Five impenetrable particles of unequal masses

Point particles of masses 3, 1, 2, 1 and 4 keep that order in a hard box of length 1. H = −Σ(1/mᵢ)∂ᵢ², and ψ vanishes at every contact, so this is a billiard in a 5-simplex. Bound its ground energy E, in units of π².

Bounds are rounded outwards (lower ones down, upper ones up). Percentages come from the printed bounds.

Equal masses m are free fermions with E = 55/m, and adding mass lowers E, so 55/4 ≤ E ≤ 55.

Let s₀, …, s₅ be the gaps. Their product φ is positive, and its local energy Hφ/φ, whose minimum is a lower bound (Barta), is 2/(3s₀s₁) + 2/(s₁s₂) + 1/(s₂s₃) + 2/(s₃s₄) + 1/(2s₄s₅). Apply AM–GM with the weights (6, 8, 4, 8, 5)/31. The resulting monomial is least at s = (6, 14, 12, 12, 13, 5)/62, so π²E ≥ 8×31³/(5⁵·6⁶·8²⁰·12²⁴·13¹³·14¹⁴·18⁶·20⁵)^(1/31), or E ≥ 18.35.

Dropping the kinetic energy of every (k + 1)-th particle turns it into a wall that may stand anywhere. A block between walls costs e/length², and by Hölder the blocks together cost at least (Σ∛e)³. Unequal blocks are triangles and tetrahedra, certified by finite elements. Their e and all cube roots are rounded down.

k | frozen particles | blocks' masses and e | cost
1 | 1, 3, 5 | (1) 1; (1) 1 | (1 + 1)³ ≥ 8.000
1 | 2, 4 | (3) 1/3; (2) 1/2; (4) 1/4 | (0.693 + 0.793 + 0.629)³ ≥ 9.460
2 | 1, 4 | (1, 2) 3.643; (4) 1/4 | (1.538 + 0.629)³ ≥ 10.17
2 | 2, 5 | (3) 1/3; (2, 1) 3.643 | (0.693 + 1.538)³ ≥ 11.10
2 | 3 | (3, 1) 3.111; (1, 4) 2.812 | (1.459 + 1.411)³ ≥ 23.63
3 | 1, 5 | (1, 2, 1) 11.72 | (2.271)³ ≥ 11.71
3 | 2 | (3) 1/3; (2, 1, 4) 7.369 | (0.693 + 1.945)³ ≥ 18.35
3 | 3 | (3, 1) 3.111; (1, 4) 2.812 | (1.459 + 1.411)³ ≥ 23.63
3 | 4 | (3, 1, 2) 7.924; (4) 1/4 | (1.993 + 0.629)³ ≥ 18.02

Each particle moves in k of its k + 1 rows, so E ≥ 8.000 + 9.460 ≥ 17.46, E ≥ (10.17 + 11.10 + 23.63)/2 ≥ 22.45 and E ≥ (11.71 + 18.35 + 23.63 + 18.02)/3 ≥ 23.90. From above, try Πsᵃ, with a power a for each gap.

gap | adjacent Σ1/m | a | Σ(1/m)/(2a − 1) | mean s
s₀ | 1/3 | 1 | 1/3 | 3/22 = 0.136
s₁ | 1/3 + 1 = 4/3 | 3/2 | 2/3 | 4/22 = 0.182
s₂ | 1 + 1/2 = 3/2 | 3/2 | 3/4 | 4/22 = 0.182
s₃ | 1/2 + 1 = 3/2 | 3/2 | 3/4 | 4/22 = 0.182
s₄ | 1 + 1/4 = 5/4 | 3/2 | 5/8 | 4/22 = 0.182
s₅ | 1/4 | 1 | 1/4 | 3/22 = 0.136

With Σ(2a + 1) = 22 and the fourth column's sum, Dirichlet's integral gives π²E ≤ 21×20×(27/8)/4. A polynomial factor improves on it:

degree | terms | E ≤ | excess over 23.90 | time
0 | 1 | 35.91 | 50% | 5 ms
1 | 6 | 34.73 | 45% | 7 ms
2 | 21 | 32.63 | 37% | 7 ms
3 | 56 | 31.80 | 33% | 10 ms

So 23.90 ≤ E ≤ 31.80, where the lower bound is that of k = 3. The last trial state has the mean gaps (0.122, 0.189, 0.196, 0.195, 0.185, 0.113).